Exactly solvable pieces for the mixed-spin (1, 3/2) Heisenberg model on a bond-depleted body-centred cubic lattice, J = (3/4, 1/4, 1)

Spins 1 (A sites) and 3/2 (B sites) sit on an infinite body-centred cubic lattice with 1/12 of its bonds removed. Its 3D cell has three sites (A1, A2, B), and A2(0,0,−1) is A2 shifted by (0,0,−1) cells. Each cell's eleven bonds form three symmetry classes:
class 1, J₁ = 3/4: A1–A2, A1–A2(0,0,−1), A1–A2(0,−1,−1) (making sheets)
class 2, J₂ = 1/4: A1–B, A1–B(0,−1,0), A1–B(0,−1,−1), A2–B(1,0,0), A2–B(1,−1,0), A2–B(1,0,1) (making sheets)
class 3, J₃ = 1: A1–A1(1,0,0), A2–A2(1,0,0) (making chains)
H = Σ J Sᵢ·Sⱼ counts each bond once, with ħ = 1. Bound the ground-state energy per site, e.

Decimal bounds are rounded outwards (lower ones down, upper ones up). Gaps and percentages come from the printed numbers.

Let cₖ be the mean of ⟨S·S⟩ over class k. The classes have 1, 2 and 2/3 bonds per site, so e = (3/4)c₁ + (1/2)c₂ + (2/3)c₃. An operator inequality on a small piece, averaged over its symmetry copies, constrains c₁, c₂ and c₃ in any state. Minimizing e under such constraints gives a lower bound. A piece's sites are numbered as listed, and a sum of spins shares its letter with its quantum number.

Single bonds allow −2 ≤ c₁, c₃ ≤ 1 for spins 1 and 1 and −5/2 ≤ c₂ ≤ 3/2 for spins 1 and 3/2, so e ≥ −49/12, with the optimum c = (−2, −5/2, −2).

Stars.
(a) On the five-arm star {A1, A2, A1(1,0,0), A1(−1,0,0), A2(0,0,−1), A2(0,−1,−1)}, K = S₂+…+S₆ and T = S₁+K give S₁·K = (1/2)T(T+1) − (1/2)K(K+1) − 1, with minimum −6 at (K, T) = (5, 4) (next −5 at (4, 3), then −4 at (3, 2)). Its bonds 1–2, 1–5, 1–6 (class 1) and 1–3, 1–4 (class 3) give 3c₁ + 2c₃ ≥ −6, which the last optimum's −10 violates.
(b) On the five-arm star {A1, A1(1,0,0), A1(−1,0,0), B, B(0,−1,0), B(0,−1,−1)}, K = S₂+…+S₆ and T = S₁+K give S₁·K = (1/2)T(T+1) − (1/2)K(K+1) − 1, with minimum −15/2 at (K, T) = (13/2, 11/2) (next −13/2 at (11/2, 9/2), then −11/2 at (9/2, 7/2)). Its bonds 1–4, 1–5, 1–6 (class 2) and 1–2, 1–3 (class 3) give 3c₂ + 2c₃ ≥ −15/2, which the last optimum's −23/2 violates.
(c) On the eight-arm star {A1, A2, A1(1,0,0), A1(−1,0,0), A2(0,0,−1), A2(0,−1,−1), B, B(0,−1,0), B(0,−1,−1)}, K = S₂+…+S₉ and T = S₁+K give S₁·K = (1/2)T(T+1) − (1/2)K(K+1) − 1, with minimum −21/2 at (K, T) = (19/2, 17/2) (next −19/2 at (17/2, 15/2), then −17/2 at (15/2, 13/2)). Its bonds 1–2, 1–5, 1–6 (class 1), 1–7, 1–8, 1–9 (class 2) and 1–3, 1–4 (class 3) give 3c₁ + 3c₂ + 2c₃ ≥ −21/2, which the last optimum's −35/2 violates.
By (a), (b) and (c), e = (1/6)(3c₁ + 2c₃) + (1/12)(3c₂ + 2c₃) + (1/12)(3c₁ + 3c₂ + 2c₃) ≥ −1 − 5/8 − 7/8 = −5/2, now at c = (−1, −3/2, −3/2).

Complete multipartite pieces.
(d) On the square {A1, A1(0,1,0), A2(0,0,−1), B} (opposite corners first), K = S₁+S₂, L = S₃+S₄ and T = K+L give K·L = (1/2)T(T+1) − (1/2)L(L+1) − (1/2)K(K+1), with minimum −7 at (K, L, T) = (2, 5/2, 1/2) (next −11/2 at (2, 5/2, 3/2)). Its bonds 1–3, 2–3 (class 1) and 1–4, 2–4 (class 2) give 2c₁ + 2c₂ ≥ −7, which the last optimum's −5 satisfies.
They gain nothing, as c = (−1, −3/2, −3/2) still satisfies all 7 inequalities kept for these pieces. The others aren't listed here.

Trial states give upper bounds.
Put A2 and B down and A1 up, reversing with each step along the first axis. Then 3 of 3, 6 of 6 and 2 of 2 bonds are antiparallel, so c = (−1, −3/2, −1) and e ≤ −13/6 < −2.1666.
On each antiparallel bond, with i up and j down, now apply exp(−2iθ SˣᵢSʸⱼ), and write s = sin θ, u = cos θ. These gates commute, and a partner of spin S shortens a site's mean spin by u^(2S). Summing 2S over a site's partners gives m = 19 (A1, A2) and 12 (B). With g = uᵐ⁻¹, a gated bond's ⟨S·S⟩ is multiplied by gᵢgⱼ + s(gᵢ + gⱼ):
  c₁ = −u³⁶ − 2su¹⁸
  c₂ = −(3/2)u²⁹ − (3/2)su¹¹ − (3/2)su¹⁸
  c₃ = −u³⁶ − 2su¹⁸
At s = 0.06, c ≈ (−1.0533, −1.5989, −1.0533) and e ≤ −2.2916.

Each row keeps the pieces above it, except in the last column. Gaps run from the exact fractions above to the −2.2916 of the gated state, relative to its magnitude.
pieces added | inequalities kept for these pieces (the strongest for each left side) | e ≥ | gap | e ≥ from these and single bonds
single bonds | 6 | −4.0834 | 78% | −4.0834
stars | 23 | −2.5000 | 9.1% | −2.5000
complete multipartite pieces | 7 | −2.5000 | 9.1% | −2.9167
The last column also rests on:
  2c₁ + 2c₃ ≥ −6, from equal weights on the square {A1, A2(1,0,0), A2, A1(1,0,0)} (opposite corners first)
  2c₁ + 2c₂ + 2c₃ ≥ −9, from equal weights on the complete bipartite graph of 2 + 3 sites {A1, A2(−1,0,0), A2, A1(−1,0,0), B}
  for complete multipartite pieces, e = (1/24)(2c₁ + 2c₂) + (1/8)(2c₁ + 2c₃) + (5/24)(2c₁ + 2c₂ + 2c₃) ≥ −7/24 − 3/4 − 15/8 = −35/12
Of the inequalities kept in all rows together, 24 aren't printed above, as no bound in the table needs them.

So −2.5000 ≤ e ≤ −2.2916. The gated state leaves slack 0.7335 in (a), 0.5967 in (b) and 0.4368 in (c). Multiplied by 1/6, 1/12 and 1/12, that is 59%, 24% and 17% of the gap of 0.2084. With e ≤ −2.2916, single bonds and the lettered inequalities force −1.834 ≤ c₁ ≤ −0.499; −1.917 ≤ c₂ ≤ −0.916; c₃ ≤ −0.249.

Varying J₂ alone also uses:
  2c₁ + 2c₃ ≥ −5, from equal weights on the four-arm star {A1, A2, A1(1,0,0), A1(−1,0,0), A2(0,0,−1)}
  6c₂ ≥ −21/2, from equal weights on the six-arm star {B, A1, A1(0,1,0), A2(−1,0,0), A1(0,1,1), A2(−1,1,0), A2(−1,0,−1)}
The bound is then a broken line:
J₂ | optimal c | e ≥
0 to 1/2 | (−1, −3/2, −3/2) | −7/4 − 3J₂
1/2 to 2 | (−1, −7/4, −9/8) | −3/2 − (7/2)J₂